Certifying the spin gap of an 11-site piece of the triangular lattice in the Hubbard model

The sites, with one orbital each, lie on a triangular grid:

   1   2       3   4
 5   6   7   8       9
              10  11

The 14 nearest-neighbour bonds are 1–2, 3–4, 5–6–7–8, 10–11, 1–5, 1–6, 2–6, 2–7, 3–8, 4–9, 8–10 and 9–11. The Hamiltonian is H = −t Σ hᵢⱼ + U Σ nᵢ↑nᵢ↓, where hᵢⱼ = Σσ (c†ᵢσ cⱼσ + h.c.) hops along a bond. Here t = 1 and U = 4, so energies are in units of t.

For 13 electrons in this finite lattice model, E(S) is the lowest energy with total spin S. Which spin lies lowest, and by how much?

Bounds are rounded outwards (lower ones down, upper ones up). Gaps and ratios come from the rounded numbers.

The one-electron levels are −2.999, −2.054, −1.242, −1, −0.475, 0.398, 1 (twice), 1.528, 1.655 and 2.189, so 13 free electrons leave an open shell, with one in the two orbitals at 1. That level is spanned by |1⟩ − |4⟩ − |6⟩ + |8⟩ + |9⟩ − |10⟩ and |1⟩ − |3⟩ − |6⟩ + |8⟩ + |9⟩ − |11⟩. The table has the first four of the five possible spins.

S | multiplets | free electrons | E(S) ≤ (Lanczos vector)
1/2 | 76,230 | −13.74 | −0.950
3/2 | 58,080 | −13.14 | −0.541
5/2 | 16,335 | −11.14 | 0.205
7/2 | 1,760 | −8.48 | 1.442

The trial states suggest Δ = E(3/2) − E(1/2) ≈ 0.409, but a positive lower bound on Δ needs a lower bound on E(3/2) above −0.950. We minimize ⟨H⟩ over moments for which ⟨A†B⟩ is a positive semidefinite matrix, and verify the dual solution in interval arithmetic. The sector enters as ⟨A†Z⟩ = 0 for Z = Σnᵢ − 13 and the total Sᶻ − S and S⁺, which annihilate a multiplet's top state. Moments are averaged over the symmetry (3↔10, 4↔11). Rung 0 draws A and B from 1, cᵢσ, nᵢ, nᵢ↑nᵢ↓, cᵢ↑cᵢ↓ and the spins Sᵢ, and each later rung adds a family, all together with adjoints, spin-rotated images and i ↔ j.

rung | added | moments | seconds | E(1/2) ≥ | E(3/2) ≥ | Δ ≥ | Δ ≤
0 | – | 528 and 528 | 0.3 | −5.740 | −5.127 | −4.177 | 5.199
1 | nᵢ↓cᵢ↑ on the 11 sites | 758 and 758 | 0.5 | −2.456 | −1.972 | −1.022 | 1.915
2 | Sᶻᵢcⱼ↑ + S⁻ᵢcⱼ↓ on the 14 bonds | 1889 and 1889 | 5.5 | −1.553 | −1.188 | −0.238 | 1.012
3 | Sᶻᵢcₖ↑ + S⁻ᵢcₖ↓ on the 13 pairs i, k two bonds apart | 3577 and 3577 | 28 | −1.455 | −1.079 | −0.129 | 0.914

No rung proves Δ > 0: the last leaves 0.538 between the bounds on E(3/2), which is 1.3 times the expected gap. The differences of each rung's two lower bounds, 0.484, 0.365 and 0.376 from rung 1 on, are only estimates. At rung 2, a rotation-invariant mixture with only ⟨S²⟩ ≥ 15/4 has 940 moments and gives E(3/2) ≥ −1.581, a loss of 0.393. Keeping Sᶻ = 3/2 but dropping the condition on S⁺ gives −1.188, with no loss at these digits.

Some uncertified moments at rung 3, beside the symmetry-averaged trial states', are:

moment | S = 1/2, optimum | S = 1/2, trial | S = 3/2, optimum | S = 3/2, trial
⟨Sᶻ₁⟩ | 0.075 | 0.167 | 0.198 | 0.211
⟨Sᶻ₂⟩ | 0.028 | −0.023 | 0.183 | 0.139
⟨Sᶻ₃⟩ | 0.063 | 0.014 | 0.146 | 0.228
⟨Sᶻ₄⟩ | 0.045 | −0.002 | 0.093 | 0.129
⟨Sᶻ₅⟩ | 0.016 | −0.033 | 0.163 | −0.012
⟨Sᶻ₆⟩ | 0.099 | 0.159 | 0.254 | 0.293
⟨Sᶻ₇⟩ | 0.002 | −0.065 | 0.087 | 0.164
⟨Sᶻ₈⟩ | 0.028 | 0.132 | 0.048 | −0.039
⟨h₁₂⟩ | 0.961 | 0.967 | 0.673 | 0.643
⟨h₁₅⟩ | 0.731 | 0.692 | 0.838 | 1.028
⟨h₁₆⟩ | 0.387 | 0.364 | 0.456 | 0.310
⟨h₂₆⟩ | 0.411 | 0.475 | 0.496 | 0.624
⟨h₂₇⟩ | 0.694 | 0.604 | 0.799 | 0.847
⟨h₃₄⟩ | 1.045 | 1.231 | 0.970 | 0.787
⟨h₃₈⟩ | 0.892 | 0.761 | 0.888 | 0.912
⟨h₄₉⟩ | 1.017 | 0.927 | 1.013 | 1.087
electrons per orbital at 0.398 | 1.540 | 1.713 | 1.129 | 1.066
electrons per orbital at 1.000 | 0.643 | 0.617 | 0.776 | 0.893
electrons per orbital at 1.528 | 0.307 | 0.246 | 0.507 | 0.346
electrons per orbital at 1.655 | 0.238 | 0.239 | 0.294 | 0.279
electrons per orbital at 2.189 | 0.146 | 0.153 | 0.161 | 0.161

For other values of U the first rungs give these lower bounds on Δ.

U | E(1/2) ≤ | E(3/2) ≤ | difference | rung 1 | rung 2
−8 | −53.691 | −48.140 | 5.551 | 3.666 | 4.095
−2 | −22.180 | −20.971 | 1.209 | 0.740 | 0.874
1 | −10.085 | −9.586 | 0.499 | 0.311 | 0.414
2 | −6.767 | −6.306 | 0.461 | −0.175 | 0.185
8 | 8.814 | 9.040 | 0.226 | −1.904 | −0.660
16 | 25.985 | 26.019 | 0.034 | −2.454 | −0.917